Cluster expansion of a lattice gas on the checkerboard lattice: how to share the energy among clusters

The infinite checkerboard lattice consists of the integer points (x, y) with x + y odd, with metric R² = x² + y². Only symmetries that also keep the grid of points with x and y both even count. Each site has an occupation n = 0 or 1, and H = Σ V nᵢnⱼ + Σ W nᵢnⱼnₖ + Σ Y nᵢnⱼnₖnₗ − Σ μ nᵢ, counting each pair once, with couplings labelled by symmetry class. W₁ acts on every image of the right triangle (−1,0), (1,0), (0,1) (2 per site). W₂ acts on every image of the right triangle (1,0), (0,1), (2,1) (2 per site). W₃ acts on every image of the straight row (0,−1), (1,0), (2,1) (2 per site). Y acts on every image of the square (1,0), (0,1), (2,1), (1,2) (1/2 per site).

class | R² | example | pairs per site
1 | 2 | (1,0) to (0,1) | 2
2 | 4 | (−1,0) to (1,0) | 1
3 | 8 | (−1,0) to (1,2) | 2

Bound the ground-state energy per site, E₀, for (V₁, V₂, V₃, W₁, W₂, W₃, Y, μ) = (3, 2, 1, −1, 1, −1, −1, 8), (3, 2, 1, −1, 1, 1, −1, 9) and (8, 6, 5, −1, 1, 1, 2, 26).

With spatial averages θ = ⟨n⟩, P = ⟨nᵢnⱼ⟩, T = ⟨nᵢnⱼnₖ⟩ and U = ⟨nᵢnⱼnₖnₗ⟩, the energy per site is E = 2V₁P₁ + V₂P₂ + 2V₃P₃ + 2W₁T₁ + 2W₂T₂ + 2W₃T₃ + (1/2)YU − μθ. If a cluster's energy ε averages to E over its symmetry images, then E₀ ≥ min ε. Equal shares divide each coefficient by the number of such terms in the cluster. Optimized shares, from a linear program, move weight between terms that are congruent under the lattice's symmetries. Consistent marginals also allow differences of congruent products that are not in H, which average to zero too. Every bound is checked exactly on all states. The clusters need not be nested, and a site's letter also stands for its value.

sites | cluster | terms in θ, P₁, P₂, P₃, T₁, T₂, T₃, U | states up to symmetry
8 | a (0,−1), b (−1,0), c (1,0), d (0,1), e (2,1), f (1,2), g (3,2), k (2,3) | 8, 10, 4, 4, 8, 4, 4, 1 | 76
9 | a (1,−2), b (0,−1), c (2,−1), d (−1,0), e (1,0), f (3,0), g (0,1), k (2,1), l (1,2) | 9, 12, 4, 6, 8, 8, 6, 2 | 168
12 | a (−1,−2), b (1,−2), c (−2,−1), d (0,−1), e (2,−1), f (−1,0), g (1,0), k (−2,1), l (0,1), m (2,1), o (−1,2), p (1,2) | 12, 16, 6, 8, 8, 16, 8, 4 | 570

For (3, 2, 1, −1, 1, −1, −1, 8), take particles only where y ≡ 0 mod 3 (6-site cell). Its moments (θ, P₁, P₂, P₃, T₁, T₂, T₃, U) are (1/3, 0, 1/6, 0, 0, 0, 0, 0), so E₀ ≤ −7/3. The table gives a lowest state of each cluster under equal shares, and its lower bounds. Gaps, in brackets, are relative to the ordering energy (a uniformly random configuration’s energy minus this one’s), −57/32 + 7/3 = 53/96. Consistent marginals gain nothing over optimized shares on these clusters.

sites | lowest state | equal | optimized
8 | 01011010 | −14/5 (85%) | −19/8 (7.5%)
9 | 011101001 | −25/9 (81%) | −7/3
12 | 001110000011 | −3 (121%) | −7/3

So E₀ = −7/3. On 8 sites equal shares pick 01011010, which, averaged over the cluster's symmetries, gives ⟨ac⟩ = 1/2 but ⟨ab⟩ = 0, although these are congruent.

For (3, 2, 1, −1, 1, 1, −1, 9), take particles only where 3x + y ≡ 1, 3 mod 8 (8-site cell). Its moments are (1/2, 1/8, 1/4, 1/4, 0, 0, 0, 0), so E₀ ≤ −11/4. Gaps, in brackets, are relative to the ordering energy, −57/32 + 11/4 = 31/32. Consistent marginals gain nothing over optimized shares on these clusters.

sites | lowest state | equal | optimized
8 | 01011010 | −33/10 (57%) | −17/6 (8.6%)
9 | 011101001 | −10/3 (60%) | −11/4
12 | 001110000011 | −41/12 (69%) | −11/4

So E₀ = −11/4.

For (8, 6, 5, −1, 1, 1, 2, 26), take particles only at (1,0), (0,1), (2,1), (1,2), with periods (4,0), (0,4) (8-site 2×2 cell). Its moments are (1/2, 1/4, 0, 0, 0, 1/4, 0, 1/4), so E₀ ≤ −33/4. Gaps, in brackets, are relative to the ordering energy, −75/16 + 33/4 = 57/16. Consistent marginals gain nothing over optimized shares on these clusters.

sites | lowest state | equal | optimized
8 | 01011010 | −49/5 (44%) | −58/7 (1.0%)
9 | 000101110 | −80/9 (18%) | −33/4
12 | 011000110101 | −79/8 (46%) | −33/4

So E₀ = −33/4.

The linear programs for the two largest clusters took 0.07 s on 9 sites and 0.2 s on 12 sites.